Josephson-coupled rotors on a graph of seven sites and eight bonds

Each site has an angle θᵢ of period 2π, with Lᵢ = −i∂/∂θᵢ and θᵢⱼ = θᵢ − θⱼ. Enclose the lowest eigenvalue E₀ of
  (a) H = 2L₁² + 3L₂² + L₃² + 3L₄² + 3L₅² + 2L₆² + 3L₇² − 40 cos θ₁₂ − 40 cos θ₂₃ − 20 cos θ₂₄ − 20 cos θ₂₅ − 40 cos θ₃₄ − 12 cos θ₄₅ − 12 cos θ₅₆ − 40 cos θ₆₇
  (b) H = L₁² + L₂² + L₃² + 3L₄² + L₅² + L₆² + L₇² − 16 cos θ₁₂ − 60 cos θ₂₃ − 16 cos θ₂₄ − 16 cos θ₂₅ − 8 cos θ₃₄ − 16 cos θ₄₅ − 8 cos θ₅₆ − 8 cos θ₆₇
  (c) H = L₁² + 3L₂² + 3L₃² + 2L₄² + L₅² + 3L₆² + 3L₇² − 16 cos θ₁₂ − 40 cos θ₂₃ − 12 cos θ₂₄ − 16 cos θ₂₅ − 12 cos θ₃₄ − 40 cos θ₄₅ − 16 cos θ₅₆ − 40 cos θ₆₇

Bounds are rounded outwards (lower ones down, upper ones up). Percentages come from the rounded numbers as printed.

(a) For positive ψ, the least value of Hψ/ψ is a lower bound (Barta). Take ln ψ = cos θ₁₂ + (3/2) cos θ₂₃ + (1/2) cos θ₂₄ + (1/2) cos θ₂₅ + (3/2) cos θ₃₄ + (1/2) cos θ₄₅ + (1/2) cos θ₅₆ + 2 cos θ₆₇. With aᵢⱼ for its coefficients and sᵢ = Σⱼ aᵢⱼ, Lᵢ²ψ/ψ = Σⱼ aᵢⱼ cos θᵢⱼ − (Σⱼ aᵢⱼ sin θᵢⱼ)², and by Cauchy–Schwarz the square is at most sᵢΣⱼ aᵢⱼ sin²θᵢⱼ. The sites have s = 1, 7/2, 3, 5/2, 3/2, 5/2, 2. For H = Σ CᵢLᵢ² − Σ Jᵢⱼ cos θᵢⱼ, a bond with cosine c then contributes at least −aᵢⱼ(Cᵢsᵢ + Cⱼsⱼ)(1 − c²) − [Jᵢⱼ − aᵢⱼ(Cᵢ + Cⱼ)]c:
  1–2: −(25/2)(1 − c²) − 35c ≥ −35, at c = 1
  2–3: −(81/4)(1 − c²) − 34c ≥ −11185/324, at c = 68/81
  2–4: −9(1 − c²) − 17c ≥ −613/36, at c = 17/18
  2–5: −(15/2)(1 − c²) − 17c ≥ −17, at c = 1
  3–4: −(63/4)(1 − c²) − 34c ≥ −34, at c = 1
  4–5: −6(1 − c²) − 9c ≥ −75/8, at c = 3/4
  5–6: −(19/4)(1 − c²) − (19/2)c ≥ −19/2, at c = 1
  6–7: −22(1 − c²) − 30c ≥ −709/22, at c = 15/22
Adding the minima, E₀ ≥ −188.6517.

For an upper bound, take cos⁸(θ₁₂/2) cos¹⁰(θ₂₃/2) cos⁶(θ₂₅/2) cos¹⁰(θ₃₄/2) cos⁴(θ₅₆/2) cos⁸(θ₆₇/2). These bonds form a tree, so their angles are independent. A power n has ⟨cos θ⟩ = n/(n + 1), and adds n²/(8n − 4) to ⟨L²⟩ at each end. A bond outside the tree has the product of these means along its path, as the sines average to 0. So ⟨H⟩ = 5·(16/15) + 4·(25/19) + 6·(9/11) + 4·(25/19) + 5·(4/7) + 5·(16/15) − 40·(8/9) − 40·(10/11) − 20·(10/11)·(10/11) − 20·(6/7) − 40·(10/11) − 12·(10/11)·(10/11)·(6/7) − 12·(4/5) − 40·(8/9) ≤ −166.6515.

Hence −188.6517 ≤ E₀ ≤ −166.6515, a gap of 38% of the trial energy's height above the classical minimum (224 − 166.6515 = 57.3485).

(b) Take ln ψ = cos θ₁₂ + 3 cos θ₂₃ + (1/2) cos θ₂₄ + cos θ₂₅ + (1/2) cos θ₃₄ + cos θ₄₅ + (1/2) cos θ₅₆ + cos θ₆₇. The sites have s = 1, 11/2, 7/2, 2, 5/2, 3/2, 1. The bonds give
  1–2: −(13/2)(1 − c²) − 14c ≥ −14, at c = 1
  2–3: −27(1 − c²) − 54c ≥ −54, at c = 1
  2–4: −(23/4)(1 − c²) − 14c ≥ −14, at c = 1
  2–5: −8(1 − c²) − 14c ≥ −113/8, at c = 7/8
  3–4: −(19/4)(1 − c²) − 6c ≥ −505/76, at c = 12/19
  4–5: −(17/2)(1 − c²) − 12c ≥ −433/34, at c = 12/17
  5–6: −2(1 − c²) − 7c ≥ −7, at c = 1
  6–7: −(5/2)(1 − c²) − 6c ≥ −6, at c = 1
Adding the minima, E₀ ≥ −128.5051.

For an upper bound, take cos⁸(θ₁₂/2) cos¹⁶(θ₂₃/2) cos⁸(θ₂₄/2) cos¹⁰(θ₂₅/2) cos⁴(θ₅₆/2) cos⁴(θ₆₇/2). So ⟨H⟩ = 2·(16/15) + 2·(64/31) + 4·(16/15) + 2·(25/19) + 2·(4/7) + 2·(4/7) − 16·(8/9) − 60·(16/17) − 16·(8/9) − 16·(10/11) − 8·(16/17)·(8/9) − 16·(8/9)·(10/11) − 8·(4/5) − 8·(4/5) ≤ −116.4362.

Hence −128.5051 ≤ E₀ ≤ −116.4362, a gap of 38% of the trial energy's height above the classical minimum (148 − 116.4362 = 31.5638).

(c) Take ln ψ = (1/2) cos θ₁₂ + (3/2) cos θ₂₃ + (1/2) cos θ₂₄ + (1/2) cos θ₂₅ + (1/2) cos θ₃₄ + 2 cos θ₄₅ + (1/2) cos θ₅₆ + (3/2) cos θ₆₇. The sites have s = 1/2, 3, 2, 3, 3, 2, 3/2. The bonds give
  1–2: −(19/4)(1 − c²) − 14c ≥ −14, at c = 1
  2–3: −(45/2)(1 − c²) − 31c ≥ −1493/45, at c = 31/45
  2–4: −(15/2)(1 − c²) − (19/2)c ≥ −1261/120, at c = 19/30
  2–5: −6(1 − c²) − 14c ≥ −14, at c = 1
  3–4: −6(1 − c²) − (19/2)c ≥ −937/96, at c = 19/24
  4–5: −18(1 − c²) − 34c ≥ −613/18, at c = 17/18
  5–6: −(9/2)(1 − c²) − 14c ≥ −14, at c = 1
  6–7: −(63/4)(1 − c²) − 31c ≥ −7813/252, at c = 62/63
Adding the minima, E₀ ≥ −160.5061.

For an upper bound, take cos⁴(θ₁₂/2) cos⁸(θ₂₃/2) cos⁸(θ₂₅/2) cos¹²(θ₄₅/2) cos⁴(θ₅₆/2) cos⁶(θ₆₇/2). So ⟨H⟩ = 4·(4/7) + 6·(16/15) + 4·(16/15) + 3·(36/23) + 4·(4/7) + 6·(9/11) − 16·(4/5) − 40·(8/9) − 12·(8/9)·(12/13) − 16·(8/9) − 12·(8/9)·(8/9)·(12/13) − 40·(12/13) − 16·(4/5) − 40·(6/7) ≤ −140.3420.

Hence −160.5061 ≤ E₀ ≤ −140.3420, a gap of 39% of the trial energy's height above the classical minimum (192 − 140.342 = 51.658).